A donor in a flat parabolic dot

The confinement has ω_x = 0.25 and ω_y = 0.5. In effective atomic units and without spin, H = ½p² + 0.03125x² + 0.125y² − 1/r. Enclose E, the lowest level with even parity under x → −x and odd parity under y → −y, in the 2D continuum.

Bounds, including intermediate ones, are rounded outwards (lower ones down, upper ones up). Gaps and percentages come from the printed numbers.

Expanded, H = H₀ − 1/r with H₀ = ½p² + 0.03125x² + 0.125y². Its normal modes have Ω = 0.25 along x; Ω = 0.5 along y, with one quantum of 0.5 for the odd parity. So its spectrum in the sector starts at E₀ = 0.875.

Dropping the harmonic terms leaves the Coulomb level n = 3/2, so E ≥ −2/9. Giving 0.285p² to the attraction puts its level n = 3/2 at −(2/9)/0.57. Then H₀ − 0.285p² starts at 0.875·√0.43 ≥ 0.5737. Together, E ≥ 0.1838. From above, the trial function r e^(−λr) with n, abs(m) = 3/2, 1 has ⟨H⟩ = 0.5λ² − (2/3)λ + (65/128)/λ², and λ = 1.2 gives E ≤ 0.2727.

To prove E ≥ ε, show that H − ε has no negative eigenvalue. For a share t of the kinetic energy, write H − ε = [t(p² + λ²)/2 − 1/r] + W. The bracket is diagonal in the Sturmians, which are Coulomb functions with the common exponent λ and ⟨1/r⟩ = 1. Its entries are tλn − 1, with n = radial nodes + |m| + ½, so only the first few are negative. If W ≥ 0, then W ≥ WP(PWP)⁻¹PW for any projector P (Aronszajn), and with P on a few Sturmians that leaves a finite matrix. For one function φ, with w = ⟨s, Wφ⟩ on each Sturmian s, the determinant changes sign, so that one negative eigenvalue is lifted, if ⟨φ, Wφ⟩ + Σw²/(tλn − 1) < 0. Sturmians left out of a table have w = 0.

Take t = 0.408, λ = 1.5 and ε = 0.2142. Then H₀ − 0.204p² starts at 0.875·√0.592 ≥ 0.67323. That is at least ε + tλ²/2 = 0.6732, so W ≥ 0. For the single Sturmian φ with n, abs(m) = 3/2, 1,
  Wφ = [1.332/r − 1.3392 + 0.03125x² + 0.125y²]φ.
The table has each operator's element between s and φ at λ = 1. By scaling, w is their sum with the weights −1.3392/1.5 = −0.8928, 0.03125/1.5³ ≈ 0.0092593 and 0.125/1.5³ ≈ 0.037037, plus 1.332 for s = φ.
s (n, abs(m)) | overlap | x² | y² | w | tλn − 1 | w²/(tλn − 1)
3/2, 1 | 3/2 | 15/8 | 45/8 | 0.2185 | −0.082 | −0.5822
5/2, 1 | −√3/2 | −15√3/8 | −45√3/8 | 0.3823 | 0.53 | 0.2758
7/2, 1 | 0 | 15√6/16 | 45√6/16 | 0.2764 | 1.142 | 0.06690
7/2, 3 | 0 | 21√10/16 | −21√10/16 | −0.1153 | 1.142 | 0.01164
9/2, 1 | 0 | −3√10/16 | −9√10/16 | −0.07137 | 1.754 | 0.002904
9/2, 3 | 0 | −3√70/16 | 3√70/16 | 0.04358 | 1.754 | 0.0011
The last column and ⟨φ, Wφ⟩ = 0.2185 add up to −0.0054 < 0. That lifts the bracket's only negative entry, so E ≥ 0.2142.

Now P takes all Sturmians with n ≤ N. The upper bound is Rayleigh–Ritz's in the same shells, with its own λ, and both are checked in interval arithmetic.
N | functions | λ | t | lower | upper | gap/binding | seconds, given λ
3/2 | 1 | 1.4 | 0.445 | 0.2152 | 0.273 | 0.088 | 0.01
5/2 | 2 | 1.9 | 0.2886 | 0.2170 | 0.236 | 0.029 | 0.01
7/2 | 4 | 1.5 | 0.4053 | 0.21865 | 0.2227 | 0.0062 | 0.01
11/2 | 9 | 1.5 | 0.4052 | 0.21897 | 0.21934 | 5.6e-4 | 0.02
15/2 | 16 | 2 | 0.2654 | 0.219074 | 0.219109 | 5.3e-5 | 0.02
21/2 | 30 | 2.5 | 0.1829 | 0.21908985 | 0.21909049 | 9.8e-7 | 0.02
The binding energy obeys 0.65590951 ≤ E₀ − E ≤ 0.65591015, and relative gaps use its lower end. The earlier lower bounds fall short of the best upper one by 67% (free atom), 5.4% (shared kinetic energy) and 0.75% (one-function projection).

Perturbation theory from −2/9 adds 585/512 at first order, and −9.326 (|m| = 1) and −0.6296 (|m| = 3) at second order. Its total, −9.04, is below the best lower bound by 1410% of the binding energy.

Keeping only the lowest angular momenta, at N = 15/2 and the same λ, with t searched afresh:
max abs(m) | its weight in ψ at N = 21/2 (uncertified) | lower | upper
1 | 0.9910 | 0.21867 | 0.2276
3 | 0.0088 | 0.219071 | 0.21933
5 | 1.3e-4 | 0.219072 | 0.219112

The best Ritz function's moments (uncertified), with the first trial's in brackets, are ⟨1/r⟩ ≈ 0.757 (0.800), ⟨x²⟩ ≈ 0.993 (0.868) and ⟨y²⟩ ≈ 2.14 (2.60).

Other levels, bounded the same way:
sector | level | lower | upper | level − E ≥ | ≤
even in x, even in y | 1 | −1.97169 | −1.97168 | −2.19079 | −2.19076
odd in x, even in y | 1 | 0.05799 | 0.05800 | −0.16111 | −0.16108
odd in x, odd in y | 1 | 0.70779 | 0.70781 | 0.48869 | 0.48873

The sector's lowest level of H + gy² is concave in g, and its slope is the mean ⟨y²⟩. So the chords between lower bounds at ±g and E ≤ 0.21909049 enclose that mean.
g | lower at g | lower at −g | mean ≥ | ≤
0.009 | 0.23811141 | 0.19953754 | 2.113 | 2.173
0.0009 | 0.22101512 | 0.21715928 | 2.1384 | 2.1458
0.00009 | 0.21928261 | 0.21889700 | 2.134 | 2.150